Building a superpotential for an attractive power law in two dimensions, one function at a time

In the continuum in two dimensions, H = −∇² + V(r) (ħ = 1, mass ½), with V(r) = −1/r^(1/4). Bound the lowest level E with m = 0 and with |m| = 2 by factorizing H. Errors are relative to the binding energy.

Bounds are rounded outwards (lower ones down, upper ones up). Errors come from the printed numbers, unless stated otherwise.

For m = 0 and any φ(r), let A = d/dr − 1/(2r) + φ. On reduced radial functions H = A†A + L, where L = V + φ′ + φ/r − φ², so E ≥ inf L (Barta), as A†A ≥ 0. If the solution of Au = 0 has a finite norm and energy, it gives the upper bound ⟨L⟩. Maximizing inf L is a convex problem. Of 28 candidate terms, each step adds the one that does best and can be rounded and proved in interval arithmetic, with near ties going to the shorter formula. A few of the others, picked by rank, are compared with it, using unrounded and uncertified optima. The tables give each step's bounds, L at a few radii, and the time to round and prove the lower bound. Errors are measured from the middle of the node count's interval.

1. Alone, a constant leaves an error of 9.6%. Using 1/(10 + r) instead would make it 1.4 times as large, and using 1/r^(1/8) instead would make it 1.5 times as large. With φ = 0.3, L = 0.3/r − 1/r^(1/4) − 0.09 ≥ −0.796, tightest at r ≈ 1.3. Here u = √r exp(−0.3r).
2. Adding 1/(2 + r) removes 94% of the error. That gain would be 93% as large with e^(−0.5r), 72% with r e^(−0.04r²) and under 1% with 1/√r. With φ = 0.51 − 0.826/(2 + r), L = 0.51/r − 1/r^(1/4) − 0.2601 − 0.826/(r(2 + r)) + 0.84252/(2 + r) + 0.143724/(2 + r)² ≥ −0.7308, tightest at r ≈ 0.58 and 3.0. Here u = √r (2 + r)^(0.826) exp(−0.51r).
3. Adding r e^(−2r) removes 40% of the error. That gain would be 81% as large with e^(−0.5r), 36% with 1/(0.5 + r) and 1.5% with 1/√r. With φ = 0.53 − 0.926/(2 + r) + 0.065r e^(−2r), L = 0.53/r − 1/r^(1/4) − 0.2809 − 0.926/(r(2 + r)) + 0.98156/(2 + r) + 0.068524/(2 + r)² + 0.13e^(−2r) − 0.1989r e^(−2r) + 0.12038r e^(−2r)/(2 + r) − 0.004225r²e^(−4r) ≥ −0.729, tightest at r ≈ 0.84 and 4.3.
4. Adding r e^(−0.25r²) removes 65% of the error. That gain would be 99% as large with r/(25 + r²). With φ = 0.537 − 0.98/(2 + r) + 0.102r e^(−2r) + 0.005r e^(−0.25r²), φ′ = 0.98/(2 + r)² + 0.102(1 − 2r)e^(−2r) + 0.0025(2 − r²)e^(−0.25r²) and L ≥ −0.72725, tightest at r ≈ 0.20, 1.3 and 4.4.

A validated node count gives −0.72629925 < E < −0.72629924.
step | lower | error | upper | error | L(0.2) | L(1.1) | L(2.5) | L(4.6) | L(9) | time
1 | −0.796 | 9.6% | −0.7188 | 1.0% | −0.085 | −0.794 | −0.765 | −0.708 | −0.634 | 6 ms
2 | −0.7308 | 0.62% | −0.726213 | 0.012% | −0.6701 | −0.7284 | −0.7305 | −0.7283 | −0.7113 | 20 ms
3 | −0.729 | 0.37% | −0.726276 | 0.0032% | −0.7027 | −0.7285 | −0.7270 | −0.7288 | −0.7189 | 40 ms
4 | −0.72725 | 0.13% | −0.7262920 | 0.0010% | −0.72723 | −0.72713 | −0.72712 | −0.72723 | −0.72011 | 80 ms

Refitting without one term multiplies the final unrounded error by 96 (a constant), 28 (1/(2 + r)), 4.7 (r e^(−2r)) and 2.8 (r e^(−0.25r²)). At step 4 the dual optimum (uncertified), the lowest-energy distribution that these terms can't rule out, puts probabilities 0.037, 0.351, 0.322 and 0.290 at r ≈ 0.202, 1.30, 3.00 and 4.27. Its ⟨r⟩ ≈ 2.67 and ⟨V⟩ ≈ −0.830 compare with the true 2.81 and −0.830.

For |m| = 2, L = V + φ′ + 5φ/r − φ².

1. Alone, a constant leaves an error of 1.9%. Using 1/r^(1/8) instead would make it 1.4 times as large, and using 1/(50 + r) instead would make it 1.5 times as large. With φ = 0.27, L = 1.35/r − 1/r^(1/4) − 0.0729 ≥ −0.5004, tightest at r ≈ 9.5. Here u = r^(5/2) exp(−0.27r).
2. Adding r/√(400 + r²) removes 89% of the error. That gain would be 99.9% as large with r e^(−0.05r). With φ = 0.163 + 0.225r/√(400 + r²), L = 0.815/r − 1/r^(1/4) − 0.026569 + 1.35/√(400 + r²) − 0.07335r/√(400 + r²) − 0.050625r²/(400 + r²) − 0.225r²/(400 + r²)^(3/2) ≥ −0.4923, tightest at r ≈ 7.9. Here u = r^(5/2) exp(−0.163r − 0.225√(400 + r²)).
3. Adding r/√(25 + r²) removes 92% of the error. That gain would be 94% as large with 1/(2 + r). With φ = 0.082 + 0.188r/√(400 + r²) + 0.10555r/√(25 + r²), φ′ = 75.2/(400 + r²)^(3/2) + 2.63875/(25 + r²)^(3/2) and L ≥ −0.491362, tightest at r ≈ 4.7 and 13.

A validated node count gives −0.49127628 < E < −0.49127627.
step | lower | error | upper | error | L(3) | L(7) | L(11) | L(15) | L(20) | time
1 | −0.5004 | 1.9% | −0.4899 | 0.28% | −0.3827 | −0.4948 | −0.4993 | −0.4910 | −0.4783 | 6 ms
2 | −0.4923 | 0.21% | −0.491227 | 0.010% | −0.4602 | −0.4921 | −0.4918 | −0.4918 | −0.4921 | 30 ms
3 | −0.491362 | 0.017% | −0.4912749 | 0.00028% | −0.490738 | −0.491354 | −0.491344 | −0.491327 | −0.490614 | 50 ms

At step 3 the dual optimum (uncertified), the lowest-energy distribution that these terms can't rule out, puts probabilities 0.06, 0.24 and 0.70 at r ≈ 4.9, 6.2 and 13. Its ⟨r⟩ ≈ 10.9 and ⟨V⟩ ≈ −0.561 compare with the true 10.9 and −0.561.

These factorizations alone put the excitation energy between 0.2349 and 0.2360.